Is there a gap in a qutrit chain with the moves 01 ↔ 11, 02 ↔ 22 and 12 ↔ 20?

Each site of an infinite chain has the states |0⟩, |1⟩, |2⟩, and H = Σhᵢ, where hᵢ acts on 2 consecutive sites as 3P₁ + 3P₂ + P₃ + P₄, with orthogonal projectors on
P₁: 2|01⟩ − 3|11⟩
P₂: |02⟩ − |22⟩
P₃: |12⟩ − |20⟩
P₄: |10⟩
Bound Δ, the infimum of the positive spectrum over all finite defects and domain walls between zero-energy states.

All bounds are rounded outwards (lower ones down, upper ones up). The percentage width comes from the printed bounds, as does the percentage after “at least”, which is rounded down.

Up to period 3, the repeating pattern on which no term acts is 0.

Upper bounds. H maps a finite defect in such patterns only to other shapes and positions of it, and any positive level among these is at least Δ (z is the Bloch phase per step, tried at ±1). A search of hundreds of defects for low levels gave this example:
- …000 21012 000… reaches more than 1000 shapes. Keeping 3, 10, 40, 200, 1000 of them, always adding the narrowest neighbour (widths up to 5, 5, 5, 6, 8), and minimizing ⟨H²⟩/⟨H⟩, which ignores zero modes, gives Δ ≤ 3.64, 1.08, 0.562, 0.320, 0.292, the last at z = 1.

On 3 sites, h₁+h₂ splits the strings on which it acts into connected classes:
001 011 101 111: [[12,−18,0,0], [−18,39,0,−18], [0,0,25,−18], [0,−18,−18,54]]/13, characteristic polynomial 2197x⁴ − 21970x³ + 63375x² − 51714x + 3888, eigenvalues 0.0835, 1.22, 3.13, 5.57
002 022 102 122 202 222: [[3,−3,0,0,0,0], [−3,6,0,0,0,−3], [0,0,5,−3,0,0], [0,0,−3,4,−1,0], [0,0,0,−1,4,−3], [0,−3,0,0,−3,6]]/2, characteristic polynomial 32x⁶ − 448x⁵ + 2288x⁴ − 5184x³ + 5022x² − 1728x + 81, eigenvalues 0.0553, 0.611, 1.21, 3.11, …
010 110: [[25,−18], [−18,40]]/13, eigenvalues 1, 4
012 020 112 120 200 212 220: [[37,−13,−36,0,0,0,0], [−13,52,0,0,0,0,−39], [−36,0,67,−13,0,0,0], [0,0,−13,26,−13,0,0], [0,0,0,−13,13,0,0], [0,0,0,0,0,13,−13], [0,−39,0,0,0,−13,52]]/26, characteristic polynomial x(104x⁶ − 1040x⁵ + 3718x⁴ − 5824x³ + 4149x² − 1224x + 108), eigenvalues 0, 0.150, 0.444, 0.917, 1.34, …
021 221: [[3,−3], [−3,3]]/2, eigenvalues 0, 3
100 (and 1 more with this spectrum): 1
121 201 211: [[13,−13,0], [−13,37,−36], [0,−36,54]]/26, characteristic polynomial x(13x² − 52x + 33), eigenvalues 0, (26 − √247)/13, (26 + √247)/13

Lower bounds. Let εₘ be the least nonzero level of m consecutive terms with open ends. Terms more than 1 apart commute, so their products are ≥ 0, and ‖h‖ ≤ 3. Squaring the block and adding its translates, as Knabe did, then gives Δ ≥ (mεₘ − 3)/(m − 1), which no length below makes positive. More flexibly, a semidefinite program makes Σᵢⱼhᵢhⱼ/(m − |i − j|) − γΣhᵢ/m + Y⊗1 − 1⊗Y ≥ 0 on the block, where Y acts on the excited states of m − 1 terms, within each class of strings that they connect. Over all translates Y cancels and only distant products are missing, so H² ≥ γH and Δ ≥ γ.
m | largest matrix | εₘ ≥ | in the class of | unknowns in Y | γ | seconds
2 | 7 | 0.0552 | 002 | 4 | fails (≈ −2.2) | 0.03
3 | 22 | 0.00613 | 0121 | 61 | fails (≈ −0.13) | 0.08
4 | 67 | 0.0450 | 00121 | 596 | 0.149 | 0.5
5 | 202 | 0.0805 | 000121 | 5370 | 0.212 | 36

What mattered at m = 4. Each version of that inequality is limited by a worst block state (uncertified), whose products at distance 0, 1, … add up to about the best γ, in units of its energy. With Y = 0 it has 1, 10, 56, 33% of its energy on successive terms, whereas Y forces equal shares.
version | % of its energy in the leading parts of h | products by distance | γ
Y = 0 | P₁: 89, P₄: 11 | 2.787, −3.797, 0.401, 0.019 | none
no products beyond distance 1 | P₂: 47, P₃: 33, P₁: 14, P₄: 6 | 2.217, −2.580 | none
full | P₂: 43, P₃: 36, P₄: 12, P₁: 9 | 2.032, −2.191, 0.267, 0.041 | 0.149

So 0.212 ≤ Δ ≤ 0.292, a width of 27% of the upper bound. The level ε₅ ≤ 0.0806, with 23, 44, 18, 12, 3% of its energy on successive terms, lies at least 61% below Δ: the ends put it inside the bulk gap.